A heptomino in the magnetic field B = 3

· ■ ■
■ ■ ■
■ ■ ·

These unit squares have the origin at the picture's lower left corner. Bound the lowest eigenvalue λ₁ of the continuum (−i∇ − A)², with curl A = B and hard walls.

Bounds, including that on |A|, are rounded outwards (lower ones down, upper ones up). Percentages come from the printed bounds.

The flux is 3×7/2π = 3.34 quanta. Take A = B(0.1x − 0.5y + 0.6, 0.5x − 0.1y − 0.6).

hull corner | A/B | squared
(3, 1) | (0.4, 0.8) | 0.8
(3, 3) | (−0.6, 0.6) | 0.72
(1, 3) | (−0.8, −0.4) | 0.8
(0, 2) | (−0.4, −0.8) | 0.8
(0, 0) | (0.6, −0.6) | 0.72
(2, 0) | (0.8, 0.4) | 0.8

So |A| ≤ 0.895B, and by the triangle inequality no √λₙ moves faster than 0.895 per unit of B. If the bound so carried for level n exceeds Ritz value n − 1, Lehmann–Goerisch restores tight lower bounds below n. Each step thus spends at least one level. At B = 0, where Lehmann–Goerisch starts the chain from Liu's bound on a higher level, 3.7071 ≤ λ₁ ≤ 3.7075. Each row carries one bound to the next field, checks it against the Ritz value below it, and encloses λ₁ there.

at the old B | new B | carried bound | Ritz | λ₁
λ₁₉ ≥ 45.23 | 0.28 | (√45.23 − 0.2506)² ≥ 41.92 | λ₁₈ ≤ 41.64 | 3.713 to 3.715
λ₁₈ ≥ 41.49 | 0.34 | (√41.49 − 0.0537)² ≥ 40.80 | λ₁₇ ≤ 40.52 | 3.716 to 3.718
λ₁₆ ≥ 39.49 | 0.66 | (√39.49 − 0.2864)² ≥ 35.97 | λ₁₅ ≤ 35.76 | 3.744 to 3.745
λ₁₅ ≥ 35.62 | 0.9 | (√35.62 − 0.2148)² ≥ 33.10 | λ₁₄ ≤ 32.95 | 3.775 to 3.777
λ₁₄ ≥ 32.83 | 0.98 | (√32.83 − 0.0716)² ≥ 32.01 | λ₁₃ ≤ 31.84 | 3.788 to 3.790
λ₁₃ ≥ 31.76 | 1.36 | (√31.76 − 0.3401)² ≥ 28.04 | λ₁₂ ≤ 27.77 | 3.863 to 3.865
λ₁₁ ≥ 27.52 | 1.64 | (√27.52 − 0.2506)² ≥ 24.95 | λ₁₀ ≤ 24.83 | 3.934 to 3.935
λ₁₀ ≥ 24.67 | 1.68 | (√24.67 − 0.0358)² ≥ 24.31 | λ₉ ≤ 24.01 | 3.945 to 3.946
λ₉ ≥ 23.90 | 1.96 | (√23.90 − 0.2506)² ≥ 21.51 | λ₈ ≤ 21.34 | 4.030 to 4.031
λ₈ ≥ 21.29 | 2.4 | (√21.29 − 0.3938)² ≥ 17.81 | λ₇ ≤ 17.70 | 4.188 to 4.190
λ₇ ≥ 17.67 | 2.7 | (√17.67 − 0.2685)² ≥ 15.48 | λ₆ ≤ 15.35 | 4.313 to 4.314
λ₆ ≥ 15.33 | 2.72 | (√15.33 − 0.0179)² ≥ 15.19 | λ₅ ≤ 14.98 | 4.322 to 4.323
λ₅ ≥ 14.90 | 3 | (√14.90 − 0.2506)² ≥ 13.02 | λ₄ ≤ 11.78 | 4.45120 to 4.45166

After 13 steps with 1221 quintic functions (3.1 s), 4.45120 ≤ λ₁ ≤ 4.45166, a width of 0.062% of the magnetic shift, which is about 4.45166 − 3.7071 = 0.74456. Also 5.981 ≤ λ₂ ≤ 5.983 and 9.070 ≤ λ₃ ≤ 9.073. The Landau bound λ₁ ≥ B reaches 67% of λ₁, and the diamagnetic bound, which is the field-free 3.7071, reaches 83%. Uncertified, the field-free state has the position covariance C ≈ [0.2810, 0.1571; 0.1571, 0.2810], so its shift B² det C/tr C ≈ 0.869 in the best linear gauge is 1.17 times the true one.